Building the Kantorovich potential of three electrons on 10 sites of a kagome lattice

A finite lattice model has three electrons, at most two per site. Along two unit vectors at 60°, the sites are A (2,0), B (0,1), C (2,1), D (0,2), E (1,2), F (2,2), G (3,2), H (0,3), J (2,3), K (0,4):

     A
  B   C
   D E F G
    H   J
     K

The Coulomb pair energy 100/r is rounded to w = 100, 58, 50, 38, 33, 29, 28 at squared distances r² = 1, 3, 4, 7, 9, 12, 13. A pair on one site has w = 300. The mean occupations are ρ = A 0.2, B 0.2, C 0.4, D 0.35, E 0.45, F 0.4, G 0.2, H 0.35, J 0.25, K 0.2. A plan is a mixture of configurations (lists of occupied sites) with these means, and V is the least mean repulsion of any plan. No quantum state with these occupations has less.

The pair energies are
    A   B   C   D   E   F   G   H   J   K
A 300  58 100  50  58  50  38  38  33  29
B     300  50 100  58  38  28  50  29  33
C         300  58 100 100  58  50  50  38
D             300 100  50  33 100  38  50
E                 300 100  50 100  58  58
F                     300 100  58 100  50
G                         300  38 100  38
H                             300  50 100
J                                 300  58
K                                     300

Given any potential u on the sites, call a configuration's repulsion minus its sum of u its net energy. If c is the lowest of the 210 net energies, averaging gives V ≥ c + Σ u_i ρ_i. Start from the Fermi–Amaldi potential, 2/3 of Σ_j w_ij ρ_j, rounded: u = A 140, B 137, C 203, D 190, E 230, F 210, G 144, H 191, J 157, K 139. The lowest is CDJ, with c = 146 − 203 − 190 − 157 = −404, so V ≥ −404 + 553.3 = 149.3.

If every lowest configuration has at most k electrons in a set S, but ρ(S) > k, raising u on S by δ gains δ(ρ(S) − k), until a fuller configuration ties. Each step scans many sets for an S with a large gain. It lists the configurations that are lowest, then one that ties with them soonest and its present net energy.
1. S = ABEGK has ρ = 1.25 but gets none from CDJ. AFH has 1 there, at 146 − 140 − 210 − 191 = −395, so δ = 9. Now u = (149, 146, 203, 190, 239, 210, 153, 191, 157, 148), c = −404, V ≥ 160.55.
2. S = CEFK has ρ = 1.45 but gets 1 from AFH, CDJ. BEF has 2 there, at 196 − 146 − 239 − 210 = −399, so δ = 5. Now u = (149, 146, 208, 190, 244, 215, 153, 191, 157, 153), c = −409, V ≥ 162.8.
3. S = DEH has ρ = 1.15 but gets 1 from AFH, BEF, CDJ, CEK. DEG has 2 there, at 183 − 190 − 244 − 153 = −404, so δ = 5. Now u = (149, 146, 208, 195, 249, 215, 153, 196, 157, 153), c = −414, V ≥ 163.55.
4. S = BGHJK has ρ = 1.2 but gets 1 from AFH, BEF, CDJ, CEK, DEG. BEG has 2 there, at 136 − 146 − 249 − 153 = −412, so δ = 2. Now u = (149, 148, 208, 195, 249, 215, 155, 198, 159, 155), c = −416, V ≥ 163.95.
5. S = BDHK has ρ = 1.1 but gets 1 from AFH, BEF, BEG, CDJ, CEK, DEG. BFH has 2 there, at 146 − 148 − 215 − 198 = −415, so δ = 1. Now u = (149, 149, 208, 196, 249, 215, 155, 199, 159, 156), c = −417, V ≥ 164.05.
6. S = EHJ has ρ = 1.05 but gets at most 1 from AFH, BEF, BEG, BFH, CDJ, CEK, DEG, DFK. CHJ has 2 there, at 150 − 208 − 199 − 159 = −416, so δ = 1. Now u = (149, 149, 208, 196, 250, 215, 155, 200, 160, 156), c = −418, V ≥ 164.1.
7. S = FGJK has ρ = 1.05 but gets 1 from AFH, BEF, BEG, BFH, CDJ, CEK, CHJ, DEG. DFK has 2 there, at 150 − 196 − 215 − 156 = −417, so δ = 1. Now u = (149, 149, 208, 196, 250, 216, 156, 200, 161, 157), c = −419, V ≥ 164.15.

The lowest configurations can now be mixed into ρ, and such a plan attains the bound:
probability | configuration | repulsion | sum of u
0.2 | AFH | 50 + 38 + 58 = 146 | 565
0.15 | CDJ | 58 + 50 + 38 = 146 | 565
0.15 | CEK | 100 + 38 + 58 = 196 | 615
0.15 | DEG | 100 + 33 + 50 = 183 | 602
0.1 | BEF | 58 + 38 + 100 = 196 | 615
0.1 | CHJ | 50 + 50 + 50 = 150 | 569
0.05 | BEG | 58 + 28 + 50 = 136 | 555
0.05 | BFH | 38 + 50 + 58 = 146 | 565
0.05 | DFK | 50 + 50 + 50 = 150 | 569
Hence V = 0.2·146 + 0.15·146 + 0.15·196 + 0.15·183 + 0.1·196 + 0.1·150 + 0.05·136 + 0.05·146 + 0.05·150 = 164.15, which is 250.54 below the mean field, ½Σ_ij w_ij ρ_i ρ_j ≈ 414.69. Relative to that 250.54, the gap was 5.9% initially, 0.54% after step 2, 0.080% after step 4 and 0.020% after step 6.

A state with this density exceeds V by its mean net energy above c. The next configurations are CGH (1 above), EGH (1 above), EGK (2 above), CFH (3 above), BEJ (4 above) and CDK (4 above), which ties with one other. So any state with this density, quantum or classical, whose repulsion is at most 164.25 has at least 90% of its probability on the nine lowest ones.